³⁴S in the d5/2–s1/2–d3/2 shell model with a Gaussian force, spin 1

³⁴S is modelled as eight protons and ten neutrons outside an inert ¹⁶O core, in the finite basis of the orbits 0d5/2, 1s1/2 and 0d3/2 at ε = 0, 0.9 and 5.1 MeV. They interact only through the force v exp(−r₁₂²/(0.6 b)²), for oscillator orbitals of length b, with v = −72, −48, 0 and 0 MeV in triplet-even, singlet-even, triplet-odd and singlet-odd states. Bound E, the lowest of the 534 levels with spin I = 1.

After allowing for any numerical error, bounds are rounded outwards (lower ones down, upper ones up). Gaps come from the printed numbers, and each set of other percentages is rounded to sum to 100%, counting any unlisted rest.

Diagonal elements of the interaction V, in MeV:
d5/2–d5/2, J = 0…5: −1.64, −1.37, −0.44, −0.88, −0.22, −1.63
d5/2–s1/2, J = 2, 3: −0.57, −1.43 (T = 0) and −0.57, 0 (T = 1)
d5/2–d3/2, J = 1…4: −3.01, −1.36, −0.75, −1.63 (T = 0) and 0, −0.22, 0, −0.87 (T = 1)
s1/2–s1/2, J = 0, 1: −1.35, −2.02
s1/2–d3/2, J = 1, 2: −1.43, −0.86 (T = 0) and 0, −0.38 (T = 1)
d3/2–d3/2, J = 0…3: −1.09, −1.09, −0.25, −1.37
Between J = 0 pairs in d5/2, s1/2, d3/2, V ≈ [−1.64, −0.53, −1.34; −0.53, −1.35, −0.43; −1.34, −0.43, −1.09].

Average over all determinants of protons (d5/2)⁶ (s1/2)², neutrons (d5/2)⁶ (s1/2)² (d3/2)². Pair counts times means of the unrounded V, isospin 0 then 1, are 21·(−1.3435) + 45·(−0.3852) for d5/2–d5/2, 12·(−1.0731) + 36·(−0.2385) for d5/2–s1/2, 6·(−1.4906) + 18·(−0.3722) for d5/2–d3/2, 3·(−2.0197) + 3·(−1.3465) for s1/2–s1/2, 2·(−1.0731) + 6·(−0.2385) for s1/2–d3/2 and 1·(−0.3938) for d3/2–d3/2. With Σε = 13.8, this centroid, taken without regard to spin, is −82.92.

H is the sum over 153 pairs of V + (ε₁ + ε₂)/17, whose lowest eigenvalues, with their (J, T), are at least −4.309 (1, 0), −2.819 (0, 1), −2.234 (3, 0), −2.055 (2, 0), −1.940 (1, 0), −1.635 (5, 0), −1.474 (1, 0), −1.363 (2, 1) and −1.335 (4, 0). So E ≥ 153·(−4.309) ≥ −659.28. By Yang's bound one pair state holds at most 18·8/(2·24) = 3 pairs, so filling the multiplets gives E ≥ 9·(−4.309) + 9·(−2.819) + 21·(−2.234) + 15·(−2.055) + 9·(−1.940) + 33·(−1.635) + 9·(−1.474) + 45·(−1.363) + 3·(−1.335) ≥ −291.92.

Minimizing ⟨H⟩ over two-body density matrices that obey necessary conditions gives a lower bound. Coupled to good angular momentum, the matrix has 63 entries, with ⟨I²⟩ = 2 (which fixes the spin only on average) and ⟨T²⟩ ≥ 2. D, Q and G require ⟨O†O⟩ ≥ 0 for O = aa, a†a† and a†a, and T1 and T2 require ⟨O†O + OO†⟩ ≥ 0 for a†a†a† and a†a†a, in blocks labelled by the rank and isospin of O. Where a row's optimum clearly violates a block not yet imposed, one is named. The last row gives up isospin averaging, to fix exactly Z = 8 valence protons.
conditions | blocks, largest size | E ≥ | gap | violated eigenvalue | time
D | 10, 5 | −335.63 | 5636% | G(2, 0): −8.1 | 30 ms
DQ | 20, 5 | −96.81 | 353% | G(1, 0): −0.62 | 50 ms
DG | 22, 8 | −87.79 | 153% | Q(0, 1): −0.14 | 60 ms
DQG | 32, 8 | −86.21 | 118% | T2(3/2, 1/2): −0.089 | 0.1 s
+T1 | 45, 22 | −86.08 | 115% | T2(1/2, 1/2): −0.035 | 0.3 s
+T2 | 60, 66 | −85.54 | 103% | – | 1 s
+sharp Z | 64, 130 | −85.04 | 92% | – | 20 s
From above, diagonalization (3,990 states, 3 s) gives −80.87. So −85.04 ≤ E ≤ −80.87 MeV, with the lower bound from the +sharp Z row, whose own certificate isn't printed. Gaps to that upper bound are shares of 4.52 MeV, the depth of V's lowest eigenvalue.

In the trial state, the DQG certificate's squares make up its gap of 5.34 MeV (G 70%, Q 27%, D 3%). Of its 12 G blocks, these matter most. Listed, from unrounded values, are the lowest eigenvalue at the DQ optimum, the MeV lost if the block is dropped, its squares' value in the trial state, and the main transitions in its leading square.
block | eigenvalue | loss | value | transitions
(1, 0) | −0.62 | 1.8 | 0.45 | 80% d3/2→d5/2, 6% d3/2→d3/2, 5% d5/2→d5/2
(1, 1) | −0.18 | 0.86 | 1.59 | 58% d3/2→d5/2, 23% d5/2→d5/2, 11% s1/2→s1/2
(3, 0) | −0.45 | 0.81 | 0.72 | 54% d5/2→d5/2, 31% d3/2→d5/2, 13% d3/2→d3/2
(2, 0) | −0.58 | 0.78 | 0.76 | 48% d3/2→d5/2, 41% d3/2→s1/2
(2, 1) | −0.15 | 0.052 | 0.17 | 29% d3/2→s1/2, 28% d3/2→d5/2, 26% s1/2→d5/2
(0, 1) | −0.28 | 0.019 | 0.04 | 99% d5/2→d5/2

The orbits' occupations (uncertified), and the number of pairs in the fullest J = 0 isotriplet:
optimum | d5/2 | s1/2 | d3/2 | pairs
DQ | 9.80 | 3.28 | 4.92 | 5.29
DQG | 11.44 | 3.72 | 2.84 | 3.12
+T1 | 11.37 | 3.79 | 2.84 | 3.14
+T2 | 11.52 | 3.85 | 2.63 | 3.09
diagonalization | 11.58 | 3.10 | 3.33 | 2.87

With ⟨H⟩ ≤ −80.87 added, the last rung proves that the lowest state has, on average, 9.77 to 12.00 nucleons in d5/2, 2.06 to 4.00 in s1/2 and 1.99 to 4.73 in d3/2.